A ground-state bootstrap for a spin-½ chain of period two with XYY, ZZ, XZ and Z terms

Each cell n ∈ ℤ has two spins ½, with Pauli matrices (Xₙ, Yₙ, Zₙ) and (X′ₙ, Y′ₙ, Z′ₙ), and

H = Σₙ [−XₙY′ₙYₙ₊₁ + 0.25 Z′ₙZₙ₊₁ + XₙZ′ₙ + Z′ₙ].

Without a trial state, bound ⟨XₙY′ₙYₙ₊₁⟩ and the energy per cell, e, in every translation-invariant ground state.

Bounds are rounded outwards (lower ones down, upper ones up). Widths and percentages come from the printed bounds.

A ground state is stationary and no local operator A can lower its energy, so ⟨[H, A]⟩ = 0 and ⟨A†[H, A]⟩ ≥ 0. For example,

[H, Xₙ] = 2i(0.25Z′ₙ₋₁Yₙ + Xₙ₋₁Y′ₙ₋₁Zₙ),
[H, Zₙ] = 2i(−YₙZ′ₙ − Xₙ₋₁Y′ₙ₋₁Xₙ + YₙY′ₙYₙ₊₁),
[H, X′ₙ] = 2i(Y′ₙ + XₙY′ₙ + 0.25Y′ₙZₙ₊₁ + XₙZ′ₙYₙ₊₁),
[H, Z′ₙ] = 2i(−XₙX′ₙYₙ₊₁).

A semidefinite program over locally translation-invariant density matrices on four spins (ordered 1, 1′, 2, …) gives only ⟨XₙY′ₙYₙ₊₁⟩ ≥ −1. Each line adds one equation, or the real part of one inequality, rescaled and with its strings translated to the origin. It was picked for its gain and brevity, from up to 12 violated ones tried at that step. Its value at the previous optimum and the program's new bound follow. Any last steps that gained almost nothing are left out.
- A = Z′₁: ⟨X₁Y′₁Y₂⟩ ≥ 0 (was −1.00), and now ⟨XₙY′ₙYₙ₊₁⟩ ≥ −0.001.

Starting afresh from ⟨XₙY′ₙYₙ₊₁⟩ ≤ 1:
- A = X′₁ − 2iY′₁: ⟨16X₁ + 4Z₁ + 20Z′₁ + 20X₁Z′₁ + 5Z′₁Z₂ − 4X₁Y′₁Y₂⟩ ≤ −16 (was −4.00), and now ⟨XₙY′ₙYₙ₊₁⟩ ≤ 0.970.
- A = Z′₁Y₂Z′₂: ⟨X₁Z′₁ − 4Z′₁Z₂ + 4X₁X′₁Z′₂⟩ = 0 (was 2.79), and now ⟨XₙY′ₙYₙ₊₁⟩ ≤ 0.941.
- A = X′₁Y₂Z′₂: ⟨X′₁Z₂ + Y′₁Y₂Z′₂ + X₁Z′₁Z′₂ + X₁Y′₁Y₂Z′₂⟩ = 0 (was 0.50), and still ⟨XₙY′ₙYₙ₊₁⟩ ≤ 0.941.
- A = Y₁: ⟨4Z₁Z′₁ − Z′₁X₂ − 4Z₁Y′₁Y₂⟩ = 0 (was −1.09), and now ⟨XₙY′ₙYₙ₊₁⟩ ≤ 0.933.

Starting afresh from e ≤ 2.203:
- A = 3X′₁ − iY′₁: ⟨12X₁ + 3Z₁ + 20Z′₁ + 20X₁Z′₁ + 5Z′₁Z₂ − 18X₁Y′₁Y₂⟩ ≤ −12 (was 54.83), and now e ≤ 0.024.
- A = X′₁ + iY′₁ + 2Z′₁: ⟨4X₁ + Z₁ + 4X′₁ − 4Z′₁ + 4X₁X′₁ − 4X₁Z′₁ + X′₁Z₂ − Z′₁Z₂ + 10X₁Y′₁Y₂⟩ ≥ −4 (was −4.55), and now e ≤ 0.017.
- A = Y′₁X₂: ⟨X′₁X₂ − X₁Z₂ + X₁X′₁X₂⟩ = 0 (was −0.23), and now e ≤ 0.001.

The state may be averaged over complex conjugation and over the Pauli strings that commute with H, which settles many equations. With the remaining ones that fit the window (for single strings A within it), and the inequalities of all A on k adjacent spins, the bounds are as follows. Widths are those of e, relative to the estimate |e| ≈ 2.1869 from the trial state below.

spins | k | equations | ⟨XₙY′ₙYₙ₊₁⟩ | e | width / |e| | time
3 | 1 | 3 | −0.001 to 0.968 | −2.221 to 0.001 | 102% | 0.09 s
4 | 1 | 10 | −0.001 to 0.927 | −2.202 to 0.001 | 101% | 0.2 s
5 | 3 | 66 | 0.29087 to 0.29187 | −2.18692 to −2.18672 | 0.0091% | 4 s

A matrix-product state of bond dimension 8 has ⟨XₙY′ₙYₙ₊₁⟩ = 0.2916 and proves e ≤ −2.1869. On five spins:

conditions | ⟨XₙY′ₙYₙ₊₁⟩
equations only | −0.638 to 0.638
equations, k = 1 | −0.001 to 0.608
equations, k = 2 | 0.289 to 0.332
equations, k = 3 | 0.29087 to 0.29187
e ≤ −2.1869 only | 0.285 to 0.299
equations, k = 3, e ≤ −2.1869 | 0.29152 to 0.29174

The interval from commutators, of width 0.00100, is 14 times narrower than the one from the trial energy, of width 0.014. Without a trial state, the best bounds are 0.29087 ≤ ⟨XₙY′ₙYₙ₊₁⟩ ≤ 0.29187 and −2.18692 ≤ e ≤ −2.18672. They come from the first table's row for five spins. The programs' certificates are not printed.